Li₄He¹³⁺ as a trigonal bipyramid: a lower bound from the local energy, built term by term

An electron moves around these fixed nuclei, with positions (x, y, z) in bohr:
  1: charge 2 at (0.403, 0, 0)
  2: charge 3 at (−0.116, 0.3, 0)
  3: charge 3 at (−0.116, −0.3, 0)
  4: charge 3 at (0.057, 0, 0.492)
  5: charge 3 at (0.057, 0, −0.492)
E is the ground-state energy. In atomic units, without the constant repulsion between the nuclei, H = −∇²/2 + V, where V is the sum over the nuclei of −(charge)/(distance from the nucleus). Write Δ for ∇².
A variational calculation with many Gaussians gives E ≈ −25.55 (computed). The task is to prove a lower bound without a basis set.

Terms that are alike share a coefficient, and are written as sums:
  Σ is over all the nuclei
  Σ_A is over nucleus 1
  Σ_B is over nuclei 2 and 3
  Σ_C is over nuclei 4 and 5
  Σ_K is over the pairs (1, 2) and (1, 3), 0.60 apart
  Σ_L is over the pairs (1, 4) and (1, 5), 0.60 apart
  Σ_M is over the pair (2, 3), 0.60 apart
  Σ_N is over the pairs (2, 4), (2, 5), (3, 4) and (3, 5), 0.60 apart
  Σ_T is over the triple (1, 2, 3)
Inside a sum, a, b and d are the electron's distances from the first, second and third nucleus. So |∇a| = 1 and Δa = 2/a, and c = ∇a·∇b is the cosine of the angle between the directions to the two nuclei. Also r² = x² + y² + z².

The local energy of φ = exp(−S) is
  W = Hφ/φ = V + ΔS/2 − |∇S|²/2.
For any state ψ, integration by parts gives ⟨ψ|H − W|ψ⟩ = ∫|∇ψ − ψ∇φ/φ|²/2 ≥ 0, so E ≥ inf W (Barta's inequality). Here S must be finite inside the region. It may have cusps, but no kink across a surface, which would add a delta function to W. W is concave in the coefficients of S, so optimizing them is a convex problem with one constraint for each configuration, and only a few constraints are active. Adding a multiple of f to S changes W at the rate Δf/2 − ∇S·∇f. It can raise the best bound by at most its coefficient times the sum of these rates, weighted by the active constraints' Lagrange multipliers. Limits are for ε → 0⁺. Where W diverges, the constraint is that its leading coefficient is not negative, and the rates are those of that coefficient. The rates use the printed coefficients. Multipliers and optimized values are only computed. The multipliers add up to 1, apart from those where W diverges, and negligible ones are left out. “Proved” means that W ≥ the bound was verified for all configurations by interval arithmetic on boxes, with 1/r as a coordinate far away, and with each pole bounded through its coefficient. Proved bounds are rounded down, and the gaps and their percentages come from the bounds and E as printed.

Start with S = α Σ_A(a) + β Σ_B(a) + γ Σ_C(a), a product of orbitals on all the nuclei. W's poles at the nuclei must not be negative, so α ≥ 2, β ≥ 3 and γ ≥ 3. But far away all the ∇a are parallel, so |∇S|² tends to at least 196, and the best bound is only −98. S needs each cusp only near its own nucleus.

Each new term comes from a scan of simple ones, with additive constants sized from the variational calculation. Every candidate in turn is added, with all the coefficients roughly optimized, and one is picked by how close its bound comes to the computed E, with a penalty for a long formula. The other candidates shown are sampled afterwards, favouring those that gain, but leaving out any that beat it or nearly tie. Pairs of the candidates shown are tried too, though some may be skipped. A pair is kept only if it looks clearly better than those tried that include the term picked and have no tiny coefficient. The search also tries dropping a term that it added earlier, or changing any additive constant in it. These tries are reported only when they are adopted.

Round 1. About 330 candidates are tried for a term δf, including these:
  f = Σ_M(ln(a² + b²)), Δf = Σ_M(12/(a² + b²) − 4a²/(a² + b²)² − 4b²/(a² + b²)² − 8abc/(a² + b²)²).
  f = z²/(0.1 + r²)², Δf = 2/(0.1 + r²)² − 28z²/(0.1 + r²)³ + 24r²z²/(0.1 + r²)⁴.
  f = Σ_L((a − b)²/(a + b)²), Δf = Σ_L(4(a − b)/(a(a + b)²) − 4(a − b)/(b(a + b)²) + 4(1 − c)/(a + b)² − 4(a − b)²/(a(a + b)³) − 4(a − b)²/(b(a + b)³) + 12(1 + c)(a − b)²/(a + b)⁴).
  f = Σ_N(1/(a² + b²)), Δf = Σ_N(−12/(a² + b²)² + 8a²/(a² + b²)³ + 8b²/(a² + b²)³ + 16abc/(a² + b²)³).
  f = Σ_L(ab/(0.3 + a + b)), Δf = Σ_L(2a/(b(0.3 + a + b)) + 2b/(a(0.3 + a + b)) + 2c/(0.3 + a + b) − 2a(2 + c)/(0.3 + a + b)² − 2b(2 + c)/(0.3 + a + b)² + 4ab(1 + c)/(0.3 + a + b)³).
  f = ln(0.5 Σ_A(exp(−3a)) + Σ_B(exp(−3a)) + Σ_C(exp(−3a))).
  f = Σ_K(1/(0.3 + ab)), Δf = Σ_K(−2a/(b(0.3 + ab)²) − 2b/(a(0.3 + ab)²) − 2c/(0.3 + ab)² + 2a²/(0.3 + ab)³ + 2b²/(0.3 + ab)³ + 4abc/(0.3 + ab)³).
With all the coefficients optimized again:
  f | best δ | bound
  Σ_M(ln(a² + b²)) | no gain (meaning under about 1% of what is left to gain)
  z²/(0.1 + r²)² | no gain
  Σ_L((a − b)²/(a + b)²) | −0.97 | −45.0
  Σ_N(1/(a² + b²)) | no gain
  Σ_L(ab/(0.3 + a + b)) | 11 | −38.6
  ln(0.5 Σ_A(exp(−3a)) + Σ_B(exp(−3a)) + Σ_C(exp(−3a))) | −1.5 | −26.3
  Σ_K(1/(0.3 + ab)) | −0.90 | −35.3
Keep ln(0.5 Σ_A(exp(−3a)) + Σ_B(exp(−3a)) + Σ_C(exp(−3a))), so that S = α Σ_A(a) + β Σ_B(a) + γ Σ_C(a) + δ ln(0.5 Σ_A(exp(−3a)) + Σ_B(exp(−3a)) + Σ_C(exp(−3a))).
With δ = −1.5, γ = −0.02, β = 0.55 and α = 0.42, E ≥ −26.31 is proved, which leaves a gap of 0.76 to the computed E.
At the optimum, the active constraints are:
  (1) (0.08, 0, 0.12), 0.34 from nucleus 1: multiplier 0.52
  (2) (−0.2, 0.46, 0), 0.18 from nucleus 2: multiplier 0.44
  (3) (0.057, 0, 0.565), 0.073 from nucleus 4: multiplier 0.04

Round 2. About 300 candidates are tried for a term ηf, including these:
  f = √(0.3 + r²), Δf = 3/√(0.3 + r²) − r²/((0.3 + r²)√(0.3 + r²)).
  f = Σ_L(ab/(0.3 + a + b)).
  f = Σ_L(ab/(1 + a + b)), Δf = Σ_L(2a/(b(1 + a + b)) + 2b/(a(1 + a + b)) + 2c/(1 + a + b) − 2a(2 + c)/(1 + a + b)² − 2b(2 + c)/(1 + a + b)² + 4ab(1 + c)/(1 + a + b)³).
  f = Σ_M(ln(0.1 + ab)), Δf = Σ_M(2a/(b(0.1 + ab)) + 2b/(a(0.1 + ab)) + 2c/(0.1 + ab) − a²/(0.1 + ab)² − b²/(0.1 + ab)² − 2abc/(0.1 + ab)²).
  f = Σ_K((a − b)²/(a + b)²), Δf = Σ_K(4(a − b)/(a(a + b)²) − 4(a − b)/(b(a + b)²) + 4(1 − c)/(a + b)² − 4(a − b)²/(a(a + b)³) − 4(a − b)²/(b(a + b)³) + 12(1 + c)(a − b)²/(a + b)⁴).
  f = (x³ − 3xy²)/(0.3 + r²)², Δf = −36x³/(0.3 + r²)³ + 108xy²/(0.3 + r²)³ + 24r²x³/(0.3 + r²)⁴ − 72r²xy²/(0.3 + r²)⁴.
  f = ln(Σ(exp(−6a))), for which, with m for the sum, ∇m = Σ((−6 exp(−6a))∇a), Δm = Σ((36 − 12/a) exp(−6a)) and Δf = Δm/m − |∇m|²/m².
With all the coefficients optimized again:
  f | rates at (1), (2), (3) | weighted sum | best η | bound
  √(0.3 + r²) | 2.30, −2.04, −2.43 | 0.20 | 2.6 | −25.95
  Σ_L(ab/(0.3 + a + b)) | 1.9, −3.2, 2.6 | −0.32 | −0.23 | −26.24
  Σ_L(ab/(1 + a + b)) | 1.7, −2.7, 1.4 | −0.25 | −0.27 | −26.24
  Σ_M(ln(0.1 + ab)) | 3.2, −6.9, −9.4 | −1.7 | −0.10 | −26.14
  Σ_K((a − b)²/(a + b)²) | 10, 3.6, 0.93 | 6.8 | 0.022 | −26.15
  (x³ − 3xy²)/(0.3 + r²)² | −0.41, −14, −0.0045 | −6.4 | −0.0089 | −26.25
  ln(Σ(exp(−6a))) | 2.2, 3.3, −43 | 0.88 | 0.068 | −26.24
Keep √(0.3 + r²), so that S = α Σ_A(a) + β Σ_B(a) + γ Σ_C(a) + δ ln(0.5 Σ_A(exp(−3a)) + Σ_B(exp(−3a)) + Σ_C(exp(−3a))) + η√(0.3 + r²).
With η = 2.7, δ = −1.7, γ = −0.46, β = −0.22 and α = 0.03, E ≥ −25.97 is proved, which leaves a gap of 0.42.
At the optimum, the active constraints are:
  (1) (−0.006, 0.294, 0.217), 0.24 from nucleus 2: multiplier 0.71
  (2) (0.21, 0.29, 0.17), 0.37 from nucleus 2: multiplier 0.21
  (3) (−0.14, 0.38, 0), 0.084 from nucleus 2: multiplier 0.08

Round 3. About 290 candidates are tried for a term ζf, including these:
  f = ln(Σ_A(exp(−2.5a)) + Σ_B(exp(−2.5a)) + 0.03 Σ_C(exp(−2.5a))).
  f = Σ_L(ab/(0.1 + a + b)), Δf = Σ_L(2a/(b(0.1 + a + b)) + 2b/(a(0.1 + a + b)) + 2c/(0.1 + a + b) − 2a(2 + c)/(0.1 + a + b)² − 2b(2 + c)/(0.1 + a + b)² + 4ab(1 + c)/(0.1 + a + b)³).
  f = Σ_K(1/(a² + b²)), Δf = Σ_K(−12/(a² + b²)² + 8a²/(a² + b²)³ + 8b²/(a² + b²)³ + 16abc/(a² + b²)³).
  f = Σ_B(ln(0.3 + a)), Δf = Σ_B(2/(a(0.3 + a)) − 1/(0.3 + a)²).
  f = Σ_M(ln(0.3 + ab)), Δf = Σ_M(2a/(b(0.3 + ab)) + 2b/(a(0.3 + ab)) + 2c/(0.3 + ab) − a²/(0.3 + ab)² − b²/(0.3 + ab)² − 2abc/(0.3 + ab)²).
  f = Σ_L(ln(a² + b²)), Δf = Σ_L(12/(a² + b²) − 4a²/(a² + b²)² − 4b²/(a² + b²)² − 8abc/(a² + b²)²).
  f = x/√(0.3 + r²), Δf = 3r²x/((0.3 + r²)²√(0.3 + r²)) − 5x/((0.3 + r²)√(0.3 + r²)).
With all the coefficients optimized again:
  f | rates at (1), (2), (3) | weighted sum | best ζ | bound
  ln(Σ_A(exp(−2.5a)) + Σ_B(exp(−2.5a)) + 0.03 Σ_C(exp(−2.5a))) | −0.14, 1.6, −8.7 | −0.46 | −0.17 | −25.88
  Σ_L(ab/(0.1 + a + b)) | −0.12, −0.015, −2.6 | −0.30 | −0.20 | −25.91
  Σ_K(1/(a² + b²)) | 21, 15, 42 | 21 | 0.0022 | −25.92
  Σ_B(ln(0.3 + a)) | −0.58, −3.7, 10 | −0.39 | −0.064 | −25.93
  Σ_M(ln(0.3 + ab)) | 1.1, −1.8, 12 | 1.4 | 0.087 | −25.85
  Σ_L(ln(a² + b²)) | −1.6, 0.92, −17 | −2.3 | −0.012 | −25.93
  x/√(0.3 + r²) | −0.68, −3.7, 2.5 | −1.1 | −0.085 | −25.89
Some of their pairs, including the one that looked best, as ζf + κg:
  f | g | best ζ, κ | bound
  Σ_L(ab/(0.1 + a + b)) | Σ_M(ln(0.3 + ab)) | −0.052, 0.082 | −25.85
  Σ_L(ln(a² + b²)) | x/√(0.3 + r²) | −0.0032, −0.076 | −25.89
  ln(Σ_A(exp(−2.5a)) + Σ_B(exp(−2.5a)) + 0.03 Σ_C(exp(−2.5a))) | x/√(0.3 + r²) | −0.14, −0.11 | −25.80
  Σ_K(1/(a² + b²)) | Σ_M(ln(0.3 + ab)) | 0.0015, 0.095 | −25.83
Keep ln(Σ_A(exp(−2.5a)) + Σ_B(exp(−2.5a)) + 0.03 Σ_C(exp(−2.5a))) and x/√(0.3 + r²), so that S = α Σ_A(a) + β Σ_B(a) + γ Σ_C(a) + δ ln(0.5 Σ_A(exp(−3a)) + Σ_B(exp(−3a)) + Σ_C(exp(−3a))) + η√(0.3 + r²) + ζ ln(Σ_A(exp(−2.5a)) + Σ_B(exp(−2.5a)) + 0.03 Σ_C(exp(−2.5a))) + κx/√(0.3 + r²).
With κ = −0.1, ζ = −0.15, η = 3.3, δ = −1.68, γ = −0.45, β = −0.4526 and α = −0.307, E ≥ −25.81 is proved, which leaves a gap of 0.26.
At the optimum, the active constraints are:
  (1) (−0.21, 0, 0.22), 0.38 from nuclei 2, 3 and 4: multiplier 0.37
  (2) (0.229, 0.183, 0.141), 0.29 from nucleus 1: multiplier 0.33
  (3) (0.35, 0.46, 0), 0.46 from nucleus 1: multiplier 0.21
  (4) (−0.12, 0.19, 0.23), 0.25 from nucleus 2: multiplier 0.06
  (5) (0.05, 0, 0.54), 0.049 from nucleus 4: multiplier 0.03
  (6) (ε − 0.116, 0.3, 0), on nucleus 2: εW → β − 1.9δ − 1.71ζ − 3 (to three digits), multiplier 0.77

Round 4. About 230 candidates are tried for a term νf, including these:
  f = ln(0.2 Σ_A(exp(−6a)) + Σ_B(exp(−6a)) + Σ_C(exp(−6a))).
  f = Σ_T(1/(a + b + d)).
  f = ln(Σ(exp(−6a))).
  f = Σ_M(1/(0.3 + ab)), Δf = Σ_M(−2a/(b(0.3 + ab)²) − 2b/(a(0.3 + ab)²) − 2c/(0.3 + ab)² + 2a²/(0.3 + ab)³ + 2b²/(0.3 + ab)³ + 4abc/(0.3 + ab)³).
  f = ln(2 Σ_A(exp(−6a)) + Σ_B(exp(−6a)) + Σ_C(exp(−6a))).
With all the coefficients optimized again:
  f | rates at (1), (2), (3), (4), (5), (6) | weighted sum | best ν | bound
  ln(0.2 Σ_A(exp(−6a)) + Σ_B(exp(−6a)) + Σ_C(exp(−6a))) | 7.2, 7.2, 19, 2.0, −84, −5.5 | 2.4 | 0.039 | −25.735
  Σ_T(1/(a + b + d)) | 1.3, −0.095, 3.2, 0.91, 3.4, −0.70 | 0.74 | 0.025 | −25.783
  ln(Σ(exp(−6a))) | 7.6, 4.2, 18, 2.7, −81, −5.4 | 1.6 | 0.024 | −25.767
  Σ_M(1/(0.3 + ab)) | −0.063, 3.2, 9.8, −2.0, 10, −6.7 | −1.9 | −0.023 | −25.770
  ln(2 Σ_A(exp(−6a)) + Σ_B(exp(−6a)) + Σ_C(exp(−6a))) | 7.90, −0.427, 16.5, 3.37, −78.9, −5.28 | 0.017 | no gain
Keep ln(0.2 Σ_A(exp(−6a)) + Σ_B(exp(−6a)) + Σ_C(exp(−6a))), so that S = α Σ_A(a) + β Σ_B(a) + γ Σ_C(a) + δ ln(0.5 Σ_A(exp(−3a)) + Σ_B(exp(−3a)) + Σ_C(exp(−3a))) + η√(0.3 + r²) + ζ ln(Σ_A(exp(−2.5a)) + Σ_B(exp(−2.5a)) + 0.03 Σ_C(exp(−2.5a))) + κx/√(0.3 + r²) + ν ln(0.2 Σ_A(exp(−6a)) + Σ_B(exp(−6a)) + Σ_C(exp(−6a))).
With ν = 0.04, κ = −0.14, ζ = −0.18, η = 3.4, δ = −1.81, γ = −0.49, β = −0.514 and α = −0.432, E ≥ −25.741 is proved, which leaves a gap of 0.19.
At the optimum, the active constraints are:
  (1) (−0.107, 0.237, 0.168), 0.18 from nucleus 2: multiplier 0.42
  (2) (0.15, 0.25, 0.08), 0.28 from nucleus 2: multiplier 0.14
  (3) (0.2, 0.55, 0), 0.40 from nucleus 2: multiplier 0.14
  (4) (0.22, 0, 0.11), 0.21 from nucleus 1: multiplier 0.13
  (5) (−0.55, 0.23, 0), 0.44 from nucleus 2: multiplier 0.12
  (6) (0.05, 0, 0.56), 0.068 from nucleus 4: multiplier 0.05

Round 5. About 230 candidates are tried for a term τf, including these:
  f = 1/(0.1 + r²), Δf = 8r²/(0.1 + r²)³ − 6/(0.1 + r²)².
  f = x/√(0.03 + r²), Δf = 3r²x/((0.03 + r²)²√(0.03 + r²)) − 5x/((0.03 + r²)√(0.03 + r²)).
  f = ln(Σ(1/(0.5 + a)⁴)), for which, with m for the sum, ∇m = Σ((−4/(0.5 + a)⁵)∇a), Δm = Σ(20/(0.5 + a)⁶ − 8/(a(0.5 + a)⁵)) and Δf = Δm/m − |∇m|²/m².
  f = x/√(0.1 + r²), Δf = 3r²x/((0.1 + r²)²√(0.1 + r²)) − 5x/((0.1 + r²)√(0.1 + r²)).
  f = ln(Σ_A(exp(−4a)) + Σ_B(exp(−4a)) + 5 Σ_C(exp(−4a))).
  f = ln(Σ_A(exp(−6a)) + 10 Σ_B(exp(−6a)) + Σ_C(exp(−6a))).
  f = Σ_B(ln(0.1 + a²)), Δf = Σ_B(6/(0.1 + a²) − 4a²/(0.1 + a²)²).
With all the coefficients optimized again:
  f | rates at (1), (2), (3), (4), (5), (6) | weighted sum | best τ | bound
  1/(0.1 + r²) | 16, 19, 31, −23, 31, 36 | 16 | 0.0011 | −25.725
  x/√(0.03 + r²) | 4.0, −7.5, −2.1, −14, 3.7, 0.73 | −1.0 | no gain
  ln(Σ(1/(0.5 + a)⁴)) | −2.85, 4.13, 13.0, −3.94, 13.7, −45.1 | 0.078 | no gain
  x/√(0.1 + r²) | 3.3, −6.2, −2.3, −9.0, 4.4, 0.55 | −0.42 | no gain
  ln(Σ_A(exp(−4a)) + Σ_B(exp(−4a)) + 5 Σ_C(exp(−4a))) | −2.0, 2.2, 12, −2.3, 14, −33 | 0.88 | 0.072 | −25.680
  ln(Σ_A(exp(−6a)) + 10 Σ_B(exp(−6a)) + Σ_C(exp(−6a))) | −15, −2.8, 15, 3.5, 19, −24 | −3.1 | −0.021 | −25.696
  Σ_B(ln(0.1 + a²)) | 12.3, 1.91, −16.2, 2.40, −16.9, −18.0 | 0.55 | 0.0065 | −25.732
Keep ln(Σ_A(exp(−4a)) + Σ_B(exp(−4a)) + 5 Σ_C(exp(−4a))), so that S = α Σ_A(a) + β Σ_B(a) + γ Σ_C(a) + δ ln(0.5 Σ_A(exp(−3a)) + Σ_B(exp(−3a)) + Σ_C(exp(−3a))) + η√(0.3 + r²) + ζ ln(Σ_A(exp(−2.5a)) + Σ_B(exp(−2.5a)) + 0.03 Σ_C(exp(−2.5a))) + κx/√(0.3 + r²) + ν ln(0.2 Σ_A(exp(−6a)) + Σ_B(exp(−6a)) + Σ_C(exp(−6a))) + τ ln(Σ_A(exp(−4a)) + Σ_B(exp(−4a)) + 5 Σ_C(exp(−4a))).
With τ = 0.07, ν = 0.06, κ = −0.13, ζ = −0.16, η = 3.39, δ = −1.985, γ = −0.434, β = −0.583 and α = −0.46, E ≥ −25.687 is proved, which leaves a gap of 0.14.

In all, S = −0.46 Σ_A(a) − 0.583 Σ_B(a) − 0.434 Σ_C(a) − 1.985 ln(0.5 Σ_A(exp(−3a)) + Σ_B(exp(−3a)) + Σ_C(exp(−3a))) + 3.39√(0.3 + r²) − 0.16 ln(Σ_A(exp(−2.5a)) + Σ_B(exp(−2.5a)) + 0.03 Σ_C(exp(−2.5a))) − 0.13x/√(0.3 + r²) + 0.06 ln(0.2 Σ_A(exp(−6a)) + Σ_B(exp(−6a)) + Σ_C(exp(−6a))) + 0.07 ln(Σ_A(exp(−4a)) + Σ_B(exp(−4a)) + 5 Σ_C(exp(−4a)))
gives E ≥ −25.687. The gap is 0.54% of the binding energy, −E.